Heisenberg triangle of three spins with a mode that reaches two spins

With Pauli matrices X, Y, Z, and no cut-off on the quanta, whose energy is the unit,
H = h + a†a + gV(a + a†), g = 0.6,
h = 0.25(Z₁ + Z₂ + Z₃) + 0.5(X₁X₂ + Y₁Y₂ + Z₁Z₂ + X₁X₃ + Y₁Y₃ + Z₁Z₃ + X₂X₃ + Y₂Y₃ + Z₂Z₃),
V = Z₁ + Z₃.
Enclose the lowest energy E.

Bounds, which may include a small safety margin, are rounded outwards (lower ones down, upper ones up). Gaps come from the printed numbers.

h has the lowest level −1.750. With |A|² = A†A, dropping |a + gV|² leaves h − 0.36V² ≥ −2.838, where
V² = 2 + 2Z₁Z₃.
The bound ignores the commutators
C = [h, V] = i(X₁Y₂ − Y₁X₂ − X₂Y₃ + Y₂X₃),
D = [V, C] = −2(X₁X₂ + Y₁Y₂ + X₂X₃ + Y₂Y₃),
C†C = 4 − 2(Z₁Z₂ − X₁X₃ − Y₁Y₃ + Z₂Z₃).

Eigenstates have ⟨[H, Va]⟩ = ⟨(C − V)a − gV²⟩ = 0. Adding cg times this and its adjoint turns the square into |a + g(1 − c)V − gcC|², and leaves h − g²[(1 + c²)V² − c(1 − c)D + c²C†C]. Its lowest level, a lower bound on E for any c, is at least −2.776 at c = 0.05, −2.745 at 0.1, −2.743 at 0.15, −2.771 at 0.2 and −2.828 at 0.25 (near the best of eleven values tried, 9 ms in all). For c = 0.15 the operator is
h − 0.3681V² + 0.0459D − 0.0081C†C = −0.7686 + 0.25(Z₁ + Z₂ + Z₃) + 0.4082(X₁X₂ + Y₁Y₂ + X₂X₃ + Y₂Y₃) + 0.5162(Z₁Z₂ + Z₂Z₃) + 0.4838(X₁X₃ + Y₁Y₃) − 0.2362Z₁Z₃.

The adiabatic bound works with the coordinate q = (a + a†)/2 instead. The zero-point energy of an oscillator of frequency κ gives a†a ≥ (1 − κ²)q² − (1 − κ)/2, and what is left can be minimized at each q. The lowest level of h + 1.2qV is concave in q, so it lies above its chords, and its slope is at most 2.4 in size. At q = −1.4, −1.2, …, 1.4 it is at least −4.029, −3.591, −3.162, −2.743, −2.338, −1.951, −1.751, −1.751, −2.087, −2.451, −2.838, −3.243, −3.662, −4.091, −4.529. With κ = 0.2 the worst piece is −1.517 − 2.145q + 0.96q² − 0.4, at q ≈ 1.117, so E ≥ −3.116. A finer and wider grid gives −3.114 at κ = 0.2, and a coherent state at q = 1.05 gives E ≤ −2.665.

Ritz gives −2.276 with 1 quantum, −2.518 with 2, −2.672 with 4 and −2.693975 with 8. From below, E ≥ x if every 8×8 pivot Fₙ = h + n − x − (n + 1)g²VFₙ₊₁⁻¹V is positive, where a completed square shows Fₙ ≥ n/2 for large n. With that and Ritz at 20 quanta, E is in [−2.6940191, −2.6940190] (30 ms). Relative to the shift from h's level (≈ 0.944) the gaps are 15% (square), 5.2% (commutator) and 44% (adiabatic).

uncertified means | h | V² | D | C†C
lowest level at c = 0 | −1.65 | 3.31 | 4.28 | 8.00
at c = 0.15 | −1.58 | 3.46 | 3.86 | 8.00
Ritz state, with ⟨a†a⟩ ≈ 1.1 | −1.53 | 3.50 | 3.63 | 8.00

As g varies, with the lower bounds on the left:
g | square | commutator (c) | adiabatic (κ) | E | coherent state
0.15 | −1.811 | −1.801 (0.15) | −1.970 (0.8) | [−1.796, −1.795] | −1.791
0.3 | −2.000 | −1.964 (0.15) | −2.242 (0.55) | [−1.945, −1.944] | −1.927
0.45 | −2.334 | −2.264 (0.15) | −2.604 (0.35) | [−2.230, −2.229] | −2.201
0.6 | −2.838 | −2.743 (0.15) | −3.114 (0.2) | [−2.695, −2.694] | −2.665
0.9 | −4.419 | −4.311 (0.1) | −4.733 (0.1) | [−4.267, −4.266] | −4.250
1.2 | −6.794 | −6.706 (0.05) | −7.158 (0.05) | [−6.675, −6.674] | −6.667